The mixture A₄BC in a one-dimensional trap, with contact forces

Four bosons A of mass 4, one particle B of mass 3 and one particle C of mass 6 move in ℝ, each with p²/2m + ½mx² (ħ = ω = 1). A pair at distance r has V = −0.5δ(r) for AA, V = 0.5δ(r) for AB, V = 0.5δ(r) for AC and V = −1.5δ(r) for BC. E is the ground-state energy.

Bounds, including those on the pairs' levels, are rounded outwards (lower ones down, upper ones up). The gap and percentages come from the printed numbers.

The total mass is 16 + 3 + 6 = 25. Post's identity makes H − 1/2 a sum of pair terms ½wp² + ½kr² + V, with k = mm′/25 and w = (m + m′)²/(25mm′). For gδ(r) the lowest level is η√(wk), where 2Γ(¾ − η/2)/Γ(¼ − η/2) = −γ and γ = g/(w³k)^¼.
pair | number | k | w | √(wk) | γ | η | level ≥
AA | 6 | 16/25 | 4/25 | 0.3200 | −2.2097 | −2.3931 | −0.7658
AB | 4 | 12/25 | 49/300 | 0.2800 | 2.338 | 1.1259 | 0.3152
AC | 4 | 24/25 | 1/6 | 0.4000 | 1.936 | 1.0750 | 0.4300
BC | 1 | 18/25 | 9/50 | 0.3600 | −5.89256 | −17.3539 | −6.2475
So E ≥ 0.5 − 6 × 0.7658 + 4 × 0.3152 + 4 × 0.4300 − 6.2475 = −7.3615.

The internal kinetic energy of A₄ can be reshared, since any normalized mix of pᵢ − P/N, pⱼ − P′/N′ and two species' relative momentum is conjugate to r, with P and P′ their total momenta. A share s from N bosons of total mass M gives like pairs w = 4s/M, and n unlike pairs √w = Σ√(s(N − 1)²/Mn) + √((M + M′)²/25MM′n). A gives 0.955 (was 16/25) to AA, 0.015 (was 3/25) to AB and 0.03 (was 6/25) to AC (30 ms to optimize).
pair | w, rounded down | √(wk) | γ | η | level ≥
AA | 0.955 × 1/4 ≥ 0.23875 | 0.3909 | −1.6367 | −1.2588 | −0.4921
AB | [√(0.015 × 9/64) + √(361/4800)]² ≥ 0.10250 | 0.22181 | 3.316 | 1.21234 | 0.2689
AC | [√(0.03 × 9/64) + √(121/2400)]² ≥ 0.083803 | 0.28364 | 3.2431 | 1.20722 | 0.3424
BC | 9/50 ≥ 0.18000 | 0.3600 | −5.89256 | −17.3539 | −6.2475
Now E ≥ 0.5 − 6 × 0.4921 + 4 × 0.2689 + 4 × 0.3424 − 6.2475 = −6.2549.

From above take exp(−½Σar²), with a = 2.9 for AA, 0.072 for AB, 0.24 for AC and 11 for BC. A pair has ⟨r²⟩ = (1/2)R and ⟨δ⟩ = 1/√(πR), where R is its resistance in a network of conductances a. Modes within A have stiffness 4 × 2.9 + 1 × 0.072 + 1 × 0.24 = 11.912. Energies are rounded up.
pair | R | (1/4)a(1/m + 1/m′) | (1/4)kR | ⟨V⟩ | all such pairs
AA | 2/11.912 ≈ 0.1679 | 0.3625 | 0.0269 | −0.6884 | −1.7940
AB | (3/4)/11.912 + 1/1.1709 ≈ 0.9170 | 0.0105 | 0.1101 | 0.2946 | 1.6608
AC | (3/4)/11.912 + 1/1.2407 ≈ 0.8690 | 0.0250 | 0.2086 | 0.3027 | 2.1452
BC | 1/11.22154 ≈ 0.089114 | 1.3750 | 0.0161 | −2.8349 | −1.4438
With the centre of mass, E ≤ 1.0682.

So −6.2549 ≤ E ≤ 1.0682. The gap 7.3231 is 78% of the trial state's Σ|⟨V⟩| = 9.35, and resharing closed 13% of Post's. Gaussians of the unrounded widths overshoot the reshared levels by totals of 1.1166 for AA, 0.6550 for AB, 0.7720 for AC and 3.9337 for BC, leaving 0.8458 for the trial state's extra kinetic energy and rounding. Attraction wins, as E is below the free 3. Without the trap this state has internal energy −0.884 or less, so some of the atoms bind by themselves.

Changing only AB gives:
V for AB | A's share to AB | Post | reshared | upper
−0.5δ(r) | 0.197 | −11.636 | −10.624 | −2.103
0.25δ(r) | 0.008 | −7.576 | −6.412 | 0.447
δ(r) | 0.024 | −7.185 | −6.136 | 2.176